Ground state of 5 logarithmic charges on the half-line x > −2 beside 2 fixed charges

5 classical unit charges move on the half-line x > −2, with the pair energy −ln|x − x′|. Each also has the energy U(x) = (1/2)x − 5 ln|x + 2| − (3/2) ln|x|, from a uniform field, a charge 5 fixed at −2 and a charge 3/2 fixed at 0. Find the lowest energy E₀, and how many charges lie on each side of 0.

Bounds, including the cost of any other n, are rounded outwards (lower ones down, upper ones up). Gaps come from the printed bounds.

With the order fixed, and the number n of charges left of 0, every term is convex, so the energy lies above its tangent plane and a stationary point is that sector's minimum. Following Stieltjes, let y = Π(x − x_i). The force on x_i from the other mobile charges is y″/(2y′), and must equal U′ = 1/2 − 5/(x + 2) − (3/2)/x. So (x² + 2x)y″ + (−x² + 11x + 6)y′ vanishes at all 5 zeros of y, and is a multiple of y. The leading power fixes the factor as −5x + λ, with λ still free.

Moving −5xy to the left leaves a tridiagonal eigenvalue problem for λ:
1 ↦ 5x
x ↦ 4x² + 11x + 6
x² ↦ 3x³ + 24x² + 16x
x³ ↦ 2x⁴ + 39x³ + 30x²
x⁴ ↦ x⁵ + 56x⁴ + 48x³
x⁵ ↦ 75x⁵ + 70x⁴
The leading minors of λ minus this matrix, by the three-term recursion, are
λ
λ² − 11λ − 30
λ³ − 35λ² + 170λ + 720
λ⁴ − 74λ³ + 1445λ² − 4920λ − 25380
λ⁵ − 130λ⁴ + 5493λ³ − 82480λ² + 233820λ + 1352160
λ⁶ − 205λ⁵ + 15173λ⁴ − 489275λ³ + 6318670λ² − 15839940λ − 99635400

The last has 6 real roots. Each gives a y with a different n, as isolating its zeros in interval arithmetic shows, so every sector is covered. Σx and E use the unrounded zeros.
λ | Σx | zeros | n | E, at least
−2.705 | 77.705 | 5.29, 9.333, 14.185, 20.287, 28.61 | 0 | −72.106881
8.946 | 66.054 | −0.559, 7.646, 12.724, 18.929, 27.314 | 1 | −65.6901
23.02 | 51.98 | −0.86, −0.349, 10.547, 17.056, 25.585 | 2 | −55.1411
39.36 | 35.64 | −1.072, −0.612, −0.244, 14.316, 23.252 | 3 | −40.1906
57.874 | 17.126 | −1.229, −0.823, −0.463, −0.182, 19.823 | 4 | −20.5135
78.506 | −3.506 | −1.35, −0.992, −0.657, −0.365, −0.141 | 5 | 4.3007
Each sector attains its E, so −72.106881 ≤ E₀ ≤ −72.106880, with n = 0. Any other n costs at least 6.4 more. For n = 0, y ≈ x⁵ − 77.71x⁴ + 2246x³ − 29978x² + 183300x − 406500.

Cluster bounds, for comparison. Averaging over all subsets of m charges, E is 20/(m(m − 1)) times the mean energy of a subset in the weaker field tU, with t = (m − 1)/4. The same equation gives a subset's minimum. The last column is the gap per pair, relative to the unit coupling.
m | t | best positions | minimum | factor | lower bound | gap
2 | 1/4 | 7.303, 23.771 | −7.70043 | 10 | −77.005 | 49%
3 | 1/2 | 6.208, 14.177, 26.234 | −22.28894 | 10/3 | −74.297 | 22%
4 | 3/4 | 5.645, 10.971, 17.894, 27.653 | −43.77001 | 5/3 | −72.951 | 8.4%